N-representability conditions along a potential curve: starting from 8 electrons in 6 orbitals of the cation FC1[CH+]OO1

We compare three geometries.
A. The cation C₂H₂FO₂⁺ (SMILES FC1[CH+]OO1, with its heavy atoms numbered from the left). Bond lengths in Å: C3–O4 1.26; O4–O5 1.36.
B. The cation C₂H₂FO₂⁺, with its O4–O5 bond stretched from 1.36 to 1.60 Å. Bond lengths in Å: C3–O4 1.25.
C. The cation C₂H₂FO₂⁺, with its O4–O5 bond stretched from 1.36 to 1.80 Å. Bond lengths in Å: C3–O4 1.23.

We keep 8 electrons in 6 localized RHF/6-31G orbitals, and freeze the other 30. Filled in the mean field: 1 = sp(O4), 2 = σ(O4–O5), 3 = π(C3–O4), 4 = p(O5). Empty: 5 = π*(C3–O4), 6 = σ*(O4–O5).

H = Σ h_pq E_pq + ½ Σ (pq|rs)(E_pq E_rs − δ_qr E_ps), where E_pq = a_p†a_q + b_p†b_q, and a and b annihilate up and down electrons. Our bounds are for this finite model, defined by these rounded integrals, with h_pq = h_qp, (pq|rs) = (qp|rs) = (rs|pq) and all others zero. Repulsion integrals under 15 were replaced by their mean field. All energies are in millihartree. H leaves out the nuclear repulsion and the frozen electrons' energy, which change with the geometry, so only the gaps can be compared between geometries. Each integral is given at A/B/C.
h11 = −5110/−5015/−4944, h22 = −5359/−4841/−4614, h33 = −4569/−4411/−4296, h44 = −4032/−3787/−3623, h55 = −3209/−3158/−3171, h66 = −4404/−4188/−3970, h12 = −207/−227/−208, h13 = −5/−4/−1, h14 = 7/2/0, h16 = −172/−153/−118, h23 = −8/−4/−2, h24 = 2/3/1, h26 = −364/−407/−425, h34 = −130/−56/−36, h35 = 804/764/754, h45 = −112/−32/−19, h56 = 3/2/1
(11|11) = 939/927/918, (11|22) = 589/585/598, (11|33) = 659/652/639, (11|44) = 318/284/260, (11|55) = 429/436/449, (11|66) = 543/483/427, (22|22) = 769/674/643, (22|33) = 556/537/533, (22|44) = 552/482/424, (22|55) = 394/391/403, (22|66) = 712/614/543, (33|33) = 653/642/627, (33|44) = 328/293/267, (33|55) = 485/492/504, (33|66) = 502/444/391, (44|44) = 796/807/816, (44|55) = 282/258/244, (44|66) = 623/618/630, (55|55) = 555/563/564, (55|66) = 365/338/316, (66|66) = 731/677/660
(12|12) = 41/54/65, (13|13) = 78/82/80, (15|15) = 31/35/39, (16|16) = 44/41/35, (23|23) = 31/28/27, (24|24) = 25/17/0, (26|26) = 223/213/195, (35|35) = 134/138/146, (36|36) = 19/0/0, (46|46) = 30/30/31
(11|26) = 197/210/210, (11|35) = −196/−199/−203, (22|12) = 42/47/45, (22|16) = 51/40/31, (22|26) = 47/76/101, (22|34) = 16/0/0, (22|35) = −132/−125/−128, (22|45) = 23/0/0, (33|26) = 157/163/159, (33|35) = −134/−129/−123, (44|12) = 0/16/19, (44|16) = 43/36/28, (44|26) = −176/−186/−186, (44|35) = −38/−27/−19, (44|45) = 65/32/19, (55|26) = 77/88/94, (55|35) = 36/36/31, (55|45) = −30/−15/0, (66|12) = 22/25/25, (66|16) = 44/36/29, (66|26) = −31/−58/−87, (66|35) = −116/−93/−74, (66|45) = 37/20/0
(12|16) = 39/46/46, (12|26) = 17/0/0, (13|15) = −47/−51/−54, (13|23) = 22/19/16, (23|25) = −16/−15/−16, (23|36) = 23/19/16, (24|46) = −25/−21/−18, (26|35) = −67/−69/−69, (26|45) = −27/0/0

We want one set of conditions that bounds the energy E of the lowest singlet well at all three geometries. Which are needed where? The variational 2-RDM (two-electron reduced density matrix) lower bound, or bootstrap, is a semidefinite program. Its unknowns are the one- and two-body moments (expectation values), and it minimizes ⟨H⟩ under conditions that the true state meets. The moments that it finds, the minimizer, need not be those of any state. They can be taken real, and averaged over spin rotations. We start with the sum rules ⟨N⟩ = 8, ⟨E_pq N⟩ = 8⟨E_pq⟩ and ⟨S²⟩ = 0, and with ⟨O†O⟩ ≥ 0 for every O that removes two electrons (the P condition), adds two (Q) or moves one (G). At each step we try further conditions, going on to larger ones, up to a limit, if none gains much. We shortlist them by their results, and from that list keep the cheapest that lowers the largest gap at least two thirds as much as the best.

For orbital 1, say, α1 = a1†a1, β1 = b1†b1, α1′ = 1 − α1, n1 = E11, m1 = 2 − n1, S1 is its spin, and z1 projects on zero occupation. Numbers are computed in floating point unless they are called proved. Proved bounds are rounded outwards. Unproved energies and gains can be off by 1 in their last digit, as we round them so that they add up. Working uses the printed numbers, an expectation value given without working uses the unrounded moments, and a 0 may be a small number rounded.

The upper bounds come from trial states. Their main configurations are given as the number of electrons in each orbital, with their weights rounded down.
At A, the lowest singlet eigenvector is at −23384.713, with 222200 94.5%, 220220 1.9%, 202202 1.3%, 221210 0.58%, 222110 0.44%, 211211 0.39%.
At B, the lowest singlet eigenvector is at −22161.081, with 222200 93.1%, 202202 3.1%, 220220 1.8%, 211211 0.63%, 221210 0.34%, 222002 0.24%.
At C, the lowest singlet eigenvector is at −21490.291, with 222200 90.7%, 202202 4.3%, 220220 1.8%, 211211 0.80%, 212201 0.73%, 222002 0.67%.

Step 1. P, Q and G leave gaps of 2.912, 5.599 and 9.537.

We look at A. We show a few of the moments, rounded, in units of 10⁻⁵. We mostly pick ones that differ a lot from the trial state's, or that a test below depends on.
moment | meaning | trial state | minimizer
m4 | holes in p(O5) | 1093 | 2031
z3 | π(C3–O4) empty | 2008 | 2239
m3n6 | holes in π(C3–O4) times electrons in σ*(O4–O5) | 658 | 2455
m4n5 | holes in p(O5) times electrons in π*(C3–O4) | 1090 | 2856
n5n6 | electrons in π*(C3–O4) times electrons in σ*(O4–O5) | 871 | 3879
E62 | an electron from σ(O4–O5) to σ*(O4–O5) | −765 | −879
E62E53 | electrons from σ(O4–O5) to σ*(O4–O5) and from π(C3–O4) to π*(C3–O4) | 12308 | 13601
Against the trial state, the minimizer changes the terms of H that move no electrons by +7.38. Among the others, it saves most on moving two electrons from σ(O4–O5) and π(C3–O4) to π*(C3–O4) and σ*(O4–O5) (−1.73), then an electron from σ(O4–O5) to σ*(O4–O5) (−1.54), then a pair from π(C3–O4) to π*(C3–O4) (−0.98).
With K = n5 + n6 electrons excited, ⟨K(K − 1)⟩/⟨K⟩ would be 1 for double excitations alone. It is 0.94 in the trial state and 1.37 in the minimizer, whose excitations come in larger bunches.

To find the numbered tests, we scan thousands of simple inequalities at the minimizer, and pick a few that it breaks, favouring short ones with a large estimated gain.

(1) X = β3′ + α5 − α3′ − α4′ takes integer values, so X(X − 1) ≥ 0.
⟨½X(X − 1)⟩ = ⟨α3′ + α4′ − α3′β3′ + α3′α4′ − β3′α4′ − α3′α5 + β3′α5 − α4′α5⟩ = 2845 + 1015 − 2239 + 230 − 413 − 2843 + 2354 − 1014 = −65, which is impossible. The trial state gives 101. Mixing in 65/166 ≈ 39% of the trial state would repair it, so alone it can close at most that much of the gap.

We look at B. The unit is now 10⁻⁴.
moment | meaning | trial state | minimizer
m4 | holes in p(O5) | 62 | 318
m2m4 | holes in σ(O4–O5) times holes in p(O5) | 3 | 291
m4n6 | holes in p(O5) times electrons in σ*(O4–O5) | 115 | 608
n5n6 | electrons in π*(C3–O4) times electrons in σ*(O4–O5) | 107 | 956
E62² | a pair from σ(O4–O5) to σ*(O4–O5) | −3494 | −3657
Against the trial state, the minimizer changes the terms of H that move no electrons by +11.11. Among the others, it saves most on moving a pair from σ(O4–O5) to σ*(O4–O5) (−3.49), then two electrons from σ(O4–O5) and π(C3–O4) to π*(C3–O4) and σ*(O4–O5) (−2.97), then a pair from π(C3–O4) to π*(C3–O4) (−2.49).
⟨K(K − 1)⟩/⟨K⟩ is 1.81, against 1.02 in the trial state.

Erdahl's T2 condition is ⟨O†O + OO†⟩ ≥ 0 for any sum O of products of a creator followed by two annihilators. The three-body terms cancel.
(2) This tests the amplitude for moving a pair from σ(O4–O5) to σ*(O4–O5) with the T2 operators u = b2†a4a6, v = b6†a4a6 and w = b6†a2a4, writing (u,v) for ⟨u†v + vu†⟩.
(u,u) = ⟨β2′α4α6 + β2α4′α6′⟩ = ⟨α4′ − β2′α4′ + β2′α6 − α4′α6⟩ = 159 − 87 + 378 − 158 = 292
(v,v) = ⟨α4α6β6′ + α4′α6′β6⟩ = ⟨α6 − α4′α6 + α4′β6 − α6β6⟩ = 546 − 158 + 146 − 447 = 87
(w,w) = ⟨α2α4β6′ + α2′α4′β6⟩ = ⟨1 − α2′ − α4′ − β6 + α2′α4′ + α2′β6 + α4′β6⟩ = 10000 − 424 − 159 − 546 + 58 + 378 + 146 = 9453
(u,v) = ⟨b6†b2α4′ − b6†b2α6⟩ = −21 − 58 = −79
(u,w) = ⟨a6†b6†b2a2⟩ = −1829
(v,w) = ⟨−a6†a2 + a6†a2α4′ + a6†a2β6⟩ = −(−127) + 5 + 58 = 190
For O = 6u + 2v + w, (O,O) = 36(292) + 4(87) + 9453 + 24(−79) + 12(−1829) + 4(190) = −2771, which is impossible. The trial state gives 281.

We look at C.
moment | meaning | trial state | minimizer
z2 | σ(O4–O5) empty | 446 | 533
m4n6 | holes in p(O5) times electrons in σ*(O4–O5) | 300 | 1322
n5n6 | electrons in π*(C3–O4) times electrons in σ*(O4–O5) | 142 | 1496
S4·S5 | spin correlation of p(O5) and π*(C3–O4) | 0 | −269
E62 | an electron from σ(O4–O5) to σ*(O4–O5) | −804 | −649
Against the trial state, the minimizer changes the terms of H that move no electrons by +14.84. Among the others, it saves most on moving an electron from σ(O4–O5) to σ*(O4–O5) (−5.13), then a pair from π(C3–O4) to π*(C3–O4) (−4.92), then a pair from σ(O4–O5) to σ*(O4–O5) (−4.83).
⟨K(K − 1)⟩/⟨K⟩ is 1.82, against 1.00 in the trial state.

(3) X = β1′ + β2′ + α6 − α1′ − α2′ − α4′ takes integer values, so X(X − 1) ≥ 0.
⟨½X(X − 1)⟩ = ⟨α1′ + α2′ + α4′ − α1′β1′ + α1′α2′ − β1′α2′ − α1′β2′ + β1′β2′ + α1′α4′ − β1′α4′ − α1′α6 + β1′α6 − α2′β2′ + α2′α4′ − β2′α4′ − α2′α6 + β2′α6 − α4′α6⟩ = 45 + 643 + 343 − 14 + 1 − 17 − 17 + 1 + 9 − 14 − 44 + 30 − 533 + 129 − 198 − 643 + 549 − 342 = −72, which is impossible. The trial state gives 0.5.

(4) This tests the amplitude for moving a pair from σ(O4–O5) to σ*(O4–O5) with the T2 operators u = b2†a4a6, v = b2†a2a4 and w = b6†a2a4.
(u,u) = ⟨β2′α4α6 + β2α4′α6′⟩ = ⟨α4′ − β2′α4′ + β2′α6 − α4′α6⟩ = 352
(v,v) = ⟨α2β2′α4 + α2′β2α4′⟩ = ⟨β2′ − α2′β2′ + α2′α4′ − β2′α4′⟩ = 40
(w,w) = ⟨α2α4β6′ + α2′α4′β6⟩ = ⟨1 − α2′ − α4′ − β6 + α2′α4′ + α2′β6 + α4′β6⟩ = 9120
(u,v) = ⟨−a6†a2β2′ + a6†a2α4′⟩ = −137
(u,w) = ⟨a6†b6†b2a2⟩ = −2143
(v,w) = ⟨−b6†b2 + b6†b2α2′ + b6†b2α4′⟩ = 425
For O = 10u + 3v + 2w, (O,O) = 100(352) + 9(40) + 4(9120) + 60(−137) + 40(−2143) + 12(425) = −16800, which is impossible. The trial state gives 1055.

T1 is like T2, but for products of three annihilators. T2′ extends T2 by letting each of its two squares add its own single annihilators, on any of the same orbitals, to O. Braces limit O to some orbitals. Three sets in braces give the orbitals for each of O's three factors. We can ask that a few orbitals have a positive reduced density matrix, with only the electron numbers and spins that the other orbitals can complete. Its higher moments are new unknowns, shared with any other condition on those orbitals.
A condition's cost is its number of Lagrange multipliers: one for an equation or inequality, and r(r + 1)/2 for each spin block with r rows, which makes 2034 for P, Q and G. Its gain is the rise in the bound when we add it and solve again.
To search for good orbitals for a type of condition, we estimate the gains of many choices at one geometry, solve with up to three of the most promising, and list the best at that geometry. Other candidates may just take the orbitals of a numbered test. In all we solve with 20 conditions, and list 12.
condition | cost | gain at A | gain at B | gain at C | largest gap
(1) alone | 1 | 0.047 | 0.039 | 0.000 | 9.537
(4) alone | 1 | 0.000 | 0.755 | 3.035 | 6.502
(3) alone | 1 | 0.000 | 0.213 | 0.796 | 8.741
T1 on {2,4,6} | 37 | 0.000 | 0.548 | 1.367 | 8.170
T2 on {2,6}†{4}{2,6} | 46 | 0.007 | 1.163 | 4.083 | 5.454
T2′ on {4,5} | 81 | 0.000 | 0.000 | 0.001 | 9.536
T2′ on {3,5} | 81 | 0.000 | 0.002 | 0.080 | 9.457
density matrix of {3,4,5} | 91 | 0.573 | 0.746 | 0.752 | 8.785
density matrix of {2,4,6} | 91 | 0.107 | 1.441 | 4.424 | 5.113
(2) for every choice of orbitals | 120 | 0.005 | 1.070 | 2.972 | 6.565
density matrices of {2,4,6}, {2,5,6} and {3,5,6} | 273 | 0.643 | 2.066 | 5.510 | 4.027
T1 on {2,6}{2,3,6}{3,4,5,6} | 328 | 0.214 | 0.908 | 2.442 | 7.095
We keep T2 on {2,6}†{4}{2,6}, and the gaps become 2.905, 4.436 and 5.454.

Step 2. The largest gap is at C.
moment | meaning | trial state | minimizer
m3m4 | holes in π(C3–O4) times holes in p(O5) | 21 | 623
m3n5 | holes in π(C3–O4) times electrons in π*(C3–O4) | 897 | 1178
m4n5 | holes in p(O5) times electrons in π*(C3–O4) | 20 | 677
n5n6 | electrons in π*(C3–O4) times electrons in σ*(O4–O5) | 142 | 980
E62E53 | electrons from σ(O4–O5) to σ*(O4–O5) and from π(C3–O4) to π*(C3–O4) | 1714 | 2095
⟨K(K − 1)⟩/⟨K⟩ is 1.68, against 1.00 in the trial state.

(5) This tests the amplitude for moving a pair from π(C3–O4) to π*(C3–O4) with the T2 operators u = b3†a4a5, v = b4†a3a5 and w = b5†a3a4.
(u,u) = ⟨β3′α4α5 + β3α4′α5′⟩ = ⟨α4′ − β3′α4′ + β3′α5 − α4′α5⟩ = 187 − 169 + 271 − 187 = 102
(v,v) = ⟨α3β4′α5 + α3′β4α5′⟩ = ⟨α3′ − α3′β4′ − α3′α5 + β4′α5⟩ = 319 − 169 − 318 + 152 = −16, which is already impossible
(w,w) = ⟨α3α4β5′ + α3′α4′β5⟩ = ⟨1 − α3′ − α4′ − β5 + α3′α4′ + α3′β5 + α4′β5⟩ = 10000 − 319 − 187 − 364 + 142 + 271 + 152 = 9695
(u,v) = ⟨−a4†b4†b3a3⟩ = 36
(u,w) = ⟨a5†b5†b3a3⟩ = −1489
(v,w) = ⟨−a5†b5†b4a4⟩ = −2
For O = 6u − 2v + w, (O,O) = 36(102) + 4(−16) + 9695 − 24(36) + 12(−1489) − 4(−2) = −5421, which is impossible. The trial state gives 2607.

(6) X = α5 + β5 − β3′ takes integer values, so X(X − 1) ≥ 0.
⟨½X(X − 1)⟩ = ⟨β3′ − β3′α5 − β3′β5 + α5β5⟩ = 319 − 271 − 318 + 253 = −17, which is impossible. The trial state gives 4.6.

We solve with 17 conditions, and list 10.
condition | cost | gain at A | gain at B | gain at C | largest gap
(5) with any coefficients | 6 | 0.163 | 0.399 | 0.558 | 4.896
density matrix of {3,5} | 15 | 0.007 | 0.058 | 0.141 | 5.313
(6) for every choice of orbitals | 30 | 0.000 | 0.017 | 0.109 | 5.345
T2′ on {4,5} | 81 | 0.000 | 0.000 | 0.000 | 5.454
T2′ on {1,2} | 81 | 0.000 | 0.000 | 0.000 | 5.454
density matrix of {3,4,5} | 91 | 0.581 | 0.710 | 0.939 | 4.515
(5) for every choice of orbitals | 120 | 0.010 | 0.293 | 0.459 | 4.995
T1 on {2,3,4,5} | 220 | 0.395 | 0.597 | 0.731 | 4.723
density matrices of {3,4,5}, {3,4,6} and {4,5,6} | 273 | 0.688 | 0.950 | 1.439 | 4.015
T2 on {2,3,6}†{3,5}{2,3,5} | 345 | 0.290 | 0.712 | 0.987 | 4.467
We keep the density matrices of {3,4,5}, {3,4,6} and {4,5,6}, and the gaps become 2.217, 3.486 and 4.015.

Step 3. The largest gap is at C.
moment | meaning | trial state | minimizer
m3n5 | holes in π(C3–O4) times electrons in π*(C3–O4) | 897 | 1075
n5n6 | electrons in π*(C3–O4) times electrons in σ*(O4–O5) | 142 | 550
S3·S6 | spin correlation of π(C3–O4) and σ*(O4–O5) | 1 | −59
E62 | an electron from σ(O4–O5) to σ*(O4–O5) | −804 | −798
E52E63 | electrons from σ(O4–O5) to π*(C3–O4) and from π(C3–O4) to σ*(O4–O5) | −843 | −1350
⟨K(K − 1)⟩/⟨K⟩ is 1.30, against 1.00 in the trial state.

(7) X = α3′ + β6 − α5 takes integer values, so X(X − 1) ≥ 0.
⟨½X(X − 1)⟩ = ⟨α5 − α3′α5 + α3′β6 − α5β6⟩ = 324 − 299 + 86 − 136 = −25, which is impossible. The trial state gives 4.5. So alone it can close at most 25/29.5 ≈ 85% of the gap.

(8) This tests the amplitude for moving two electrons from π(C3–O4) and π*(C3–O4) to σ(O4–O5) and σ*(O4–O5) with the T2 operators u = b6†a3a5 and v = b5†a2a5.
(u,u) = ⟨α3α5β6′ + α3′α5′β6⟩ = ⟨α5 − α3′α5 + α3′β6 − α5β6⟩ = 324 − 299 + 86 − 136 = −25, which is already impossible
(v,v) = ⟨α2α5β5′ + α2′α5′β5⟩ = ⟨α5 − α2′α5 + α2′β5 − α5β5⟩ = 324 − 104 + 98 − 238 = 80
(u,v) = ⟨−a2†b6†b5a3⟩ = 52
For O = 3u − v, (O,O) = 9(−25) + 80 − 6(52) = −457, which is impossible. The trial state gives 76.

We solve with 28 conditions, and list 12. From a long list like this one we also drop some at random, but never the best of all at that geometry.
condition | cost | gain at A | gain at B | gain at C | largest gap
(7) alone | 1 | 0.000 | 0.032 | 0.158 | 3.857
(8) with any coefficients | 3 | 0.000 | 0.157 | 0.311 | 3.704
T2 on {5,6}†{5}{2,3} | 46 | 0.000 | 0.157 | 0.311 | 3.704
density matrix of {3,5,6} | 91 | 0.241 | 0.145 | 0.236 | 3.779
T1 on {5}{3,6}{1,2,3,5,6} | 120 | 0.000 | 0.178 | 0.309 | 3.706
density matrices of {2,3,5}, {2,3,6} and {3,5,6} | 273 | 0.438 | 0.358 | 0.416 | 3.599
T2 on {2,3,6}†{3}{2,3,4,5} | 276 | 0.011 | 0.305 | 0.486 | 3.529
density matrices of {1,2,6}, {2,3,5}, {2,3,6} and {3,5,6} | 364 | 0.505 | 0.464 | 0.511 | 3.504
T2 on {2,3,5,6}†{2}{3,5,6} | 378 | 0.252 | 0.322 | 0.289 | 3.726
T1 on {1,2,3,5,6} | 875 | 0.210 | 0.468 | 0.523 | 3.492
density matrices of {1,2,3,6} and {2,3,5,6} | 1014 | 1.121 | 1.911 | 2.202 | 1.813
T2′ on {2,3,4,5,6}†{3,6}{2,5,6} | 2470 | 0.376 | 0.684 | 0.733 | 3.282
We keep the density matrices of {1,2,3,6} and {2,3,5,6}, and the gaps become 1.096, 1.575 and 1.813.

Step 4. The largest gap is at C.
moment | meaning | trial state | minimizer
m4 | holes in p(O5) | 151 | 241
m1m4 | holes in sp(O4) times holes in p(O5) | 0 | 30
m4n6 | holes in p(O5) times electrons in σ*(O4–O5) | 300 | 432
S4·S5 | spin correlation of p(O5) and π*(C3–O4) | 0 | −26
E62 | an electron from σ(O4–O5) to σ*(O4–O5) | −804 | −821

(9) This tests the amplitude for moving an electron from σ(O4–O5) to σ*(O4–O5) with the T2 operators u = b1†a1a4, v = b1†a2a4 and w = b1†a4a6.
(u,u) = ⟨α1β1′α4 + α1′β1α4′⟩ = ⟨β1′ − α1′β1′ + α1′α4′ − β1′α4′⟩ = 42 − 16 + 6 − 9 = 23
(v,v) = ⟨β1′α2α4 + β1α2′α4′⟩ = ⟨β1′ − β1′α2′ − β1′α4′ + α2′α4′⟩ = 42 − 13 − 9 + 9 = 29
(w,w) = ⟨β1′α4α6 + β1α4′α6′⟩ = ⟨α4′ − β1′α4′ + β1′α6 − α4′α6⟩ = 121 − 9 + 24 − 113 = 23
(u,v) = ⟨a2†a1β1′ − a2†a1α4′⟩ = 12 − 0 = 12
(u,w) = ⟨−a6†a1β1′ + a6†a1α4′⟩ = −(−11) + 1 = 12
(v,w) = ⟨−a6†a2β1′ + a6†a2α4′⟩ = −14 + (−8) = −22
For O = u − v − w, (O,O) = 23 + 29 + 23 − 2(12) − 2(12) + 2(−22) = −17, which is impossible. The trial state gives 5.4.

We solve with 10 conditions, and list 6.
condition | cost | gain at A | gain at B | gain at C | largest gap
(9) with any coefficients | 6 | 0.002 | 0.003 | 0.093 | 1.720
T2 on {2,6}†{4}{1,2,6} | 99 | 0.000 | 0.056 | 0.199 | 1.614
density matrices of {1,2,4}, {1,2,5}, {1,3,4} and {2,4,6} | 364 | 0.120 | 0.113 | 0.409 | 1.462
density matrix of {1,2,4,6} | 507 | 0.259 | 0.674 | 0.884 | 0.929
T1 on {1,2,3,4,5} | 875 | 0.051 | 0.047 | 0.112 | 1.701
all of T1 | 2695 | 0.267 | 0.378 | 0.320 | 1.493
We keep the density matrix of {1,2,4,6}, and the gaps become 0.837, 0.901 and 0.929.

The non-parallelity error, the largest gap less the smallest, has gone from 6.625 to 0.092. For comparison, P, Q and G would leave 1.432, 2.822 and 5.392 with all of T1 at a cost of 2695, or 0.168, 0.252 and 0.429 with all of T2′ at a cost of 30201.

For the conditions that we kept, the Lagrange multipliers write H as a constant plus terms with nonnegative expectation values (a sum-of-squares certificate, too long to print). Rounding them and the trial states, checking in exact arithmetic and rounding the result outwards proves −23385.550 ≤ E(A) ≤ −23384.712, −22161.983 ≤ E(B) ≤ −22161.081 and −21491.220 ≤ E(C) ≤ −21490.290.
Evaluating the certificate in the trial state shows where the remaining gap at C is, rounded so as to add up: 0.026 in P, 0.063 in Q, 0.438 in G, 0.056 in the density matrices of {3,4,5}, {3,4,6} and {4,5,6}, 0.294 in the density matrices of {1,2,3,6} and {2,3,5,6} and 0.052 in the density matrix of {1,2,4,6}. The other condition has under 0.001.